Building a superpotential for a sum of two powers in four dimensions, one function at a time

In the continuum in four dimensions, H = −∇² + V(r) (ħ = 1, mass ½), with V(r) = r^(3/2) − 15/r. Bound the lowest level E with ℓ = 0 and with ℓ = 2 by factorizing H. Errors are relative to the kinetic energy.

Bounds are rounded outwards (lower ones down, upper ones up). Errors come from the printed numbers, unless stated otherwise; those marked "under" are worst cases, rounded up.

For ℓ = 0 and any φ(r), let A = d/dr − 3/(2r) + φ. On reduced radial functions H = A†A + L, where L = V + φ′ + 3φ/r − φ², so E ≥ inf L (Barta), as A†A ≥ 0. If the solution of Au = 0 has a finite norm and energy, it gives the upper bound ⟨L⟩. Maximizing inf L is a convex problem. Of 33 candidate terms, each step adds the one that does best and can be rounded and proved in interval arithmetic, with near ties going to the shorter formula. A few of the others, picked by rank, are compared with it, using unrounded and uncertified optima. The tables give each step's bounds, L at a few radii, and the time to round and prove the lower bound. Errors are measured from the middle of the node count's interval.

1. Alone, a constant leaves an error of 0.45%. Using 1/(1 + r) instead would make it 37 times as large, and using e^(−r) instead would make it 47 times as large. With φ = 5.02, L = 0.06/r − 25.2004 + r^(3/2) ≥ −24.84, tightest at r ≈ 0.28. Here u = r^(3/2) exp(−5.02r).
2. Adding √(1 + r) removes 74% of the error. That gain would be 94% as large with r/√(1 + r²), 78% with 1/(1 + r) and under 1% with 1/r. With φ = 4.8 + 0.2√(1 + r), L = −0.6/r − 23.08 − 0.04r + r^(3/2) + 0.6√(1 + r)/r − 1.92√(1 + r) + 0.1/√(1 + r) ≥ −24.756, tightest at r ≈ 0.39. Here u = r^(3/2) exp(−4.8r − 2(1 + r)^(3/2)/15).
3. Adding e^(−r) removes 97% of the error. That gain would be 99.9% as large with r e^(−r), 86% with r e^(−4r²) and 57% with 1/r. With φ = 3.89 + 0.7898√(1 + r) + 0.3202e^(−r), L = −3.33/r − 15.75588404 − 0.62378404r + r^(3/2) + 2.3694√(1 + r)/r − 6.144644√(1 + r) + 0.3949/√(1 + r) − 0.50578792√(1 + r)e^(−r) + 0.9606e^(−r)/r − 2.811356e^(−r) − 0.10252804e^(−2r) ≥ −24.72741, tightest at r ≈ 0.34 and 0.94.
4. Adding e^(−10r) removes 89% of the error. That gain would be 99.5% as large with r/(0.04 + r²). With φ = 3.923 + 0.76952√(1 + r) + 0.306538e^(−r) + 0.00095e^(−10r), φ′ = 0.38476/√(1 + r) − 0.306538e^(−r) − 0.0095e^(−10r) and L ≥ −24.72655, tightest at r ≈ 0.28 and 0.65.

A validated node count gives −24.7264422 < E < −24.7264421, with a kinetic energy near 25.4.
step | lower | error | upper | error | L(0.07) | L(0.2) | L(0.36) | L(0.59) | L(1) | time
1 | −24.84 | 0.45% | −24.7253 | 0.0045% | −24.32 | −24.81 | −24.82 | −24.65 | −24.14 | 7 ms
2 | −24.756 | 0.12% | −24.72633 | 0.00044% | −24.659 | −24.724 | −24.755 | −24.727 | −24.516 | 20 ms
3 | −24.72741 | 0.0038% | −24.72644210 | under 4×10⁻⁷% | −24.71667 | −24.72582 | −24.72738 | −24.72676 | −24.72730 | 70 ms
4 | −24.72655 | 0.00042% | −24.72644209 | under 5×10⁻⁷% | −24.72647 | −24.72653 | −24.72653 | −24.72653 | −24.72433 | 0.1 s

Refitting without one term multiplies the final unrounded error by 12000 (a constant), 160 (√(1 + r)), 100 (e^(−r)) and 9.3 (e^(−10r)).

For ℓ = 2, L = V + φ′ + 7φ/r − φ².

1. Alone, √(5 + r) leaves an error of 2.6%. Using a constant instead would make it 2.1 times as large, and using 1/(5 + r) instead would make it 4.4 times as large. With φ = 1.03√(5 + r), L = −15/r − 5.3045 − 1.0609r + r^(3/2) + 7.21√(5 + r)/r + 0.515/√(5 + r) ≥ −2.62, tightest at r ≈ 1.4. Here u = r^(7/2) exp(−103(5 + r)^(3/2)/150).
2. Adding r/(1 + r²) removes 78% of the error. That gain would be 97% as large with r e^(−r). With φ = 1.24√(5 + r) − 1.055r/(1 + r²), L = −15/r − 7.688 − 1.5376r + r^(3/2) + 8.68√(5 + r)/r + 0.62/√(5 + r) + 2.6164r√(5 + r)/(1 + r²) − 8.44/(1 + r²) + 0.996975r²/(1 + r²)² ≥ −2.479, tightest at r ≈ 1.0 and 1.9. Here u = r^(7/2) (1 + r²)^(0.5275) exp(−62(5 + r)^(3/2)/75).
3. Adding a constant removes 67% of the error. That gain would be 98% as large with r e^(−4r²). With φ = 1.77√(5 + r) − 0.25r/(1 + r²) − 1.738, L = −27.166/r − 18.685144 − 3.1329r + r^(3/2) + 12.39√(5 + r)/r + 6.15252√(5 + r) + 0.885/√(5 + r) + 0.885r√(5 + r)/(1 + r²) − 2/(1 + r²) − 0.869r/(1 + r²) + 0.4375r²/(1 + r²)² ≥ −2.452, tightest at r ≈ 1.7.

A validated node count gives −2.438423 < E < −2.438422, with a kinetic energy near 7.08.
step | lower | error | upper | error | L(0.5) | L(0.99) | L(1.4) | L(2) | L(3) | time
1 | −2.62 | 2.6% | −2.427 | 0.16% | −1.44 | −2.49 | −2.62 | −2.37 | −1.31 | 10 ms
2 | −2.479 | 0.57% | −2.4368 | 0.023% | −1.264 | −2.477 | −2.466 | −2.477 | −2.236 | 40 ms
3 | −2.452 | 0.19% | −2.43824 | 0.0026% | −2.357 | −2.445 | −2.445 | −2.444 | −2.217 | 60 ms

At step 3 the dual optimum (uncertified), the lowest-energy distribution that these terms can't rule out, puts probabilities 0.2596 and 0.7404 at r ≈ 0.7919 and 1.724. Its ⟨r⟩ ≈ 1.48 and ⟨V⟩ ≈ −9.50 compare with the true 1.47 and −9.52.

These factorizations alone put the excitation energy between 22.274 and 22.289.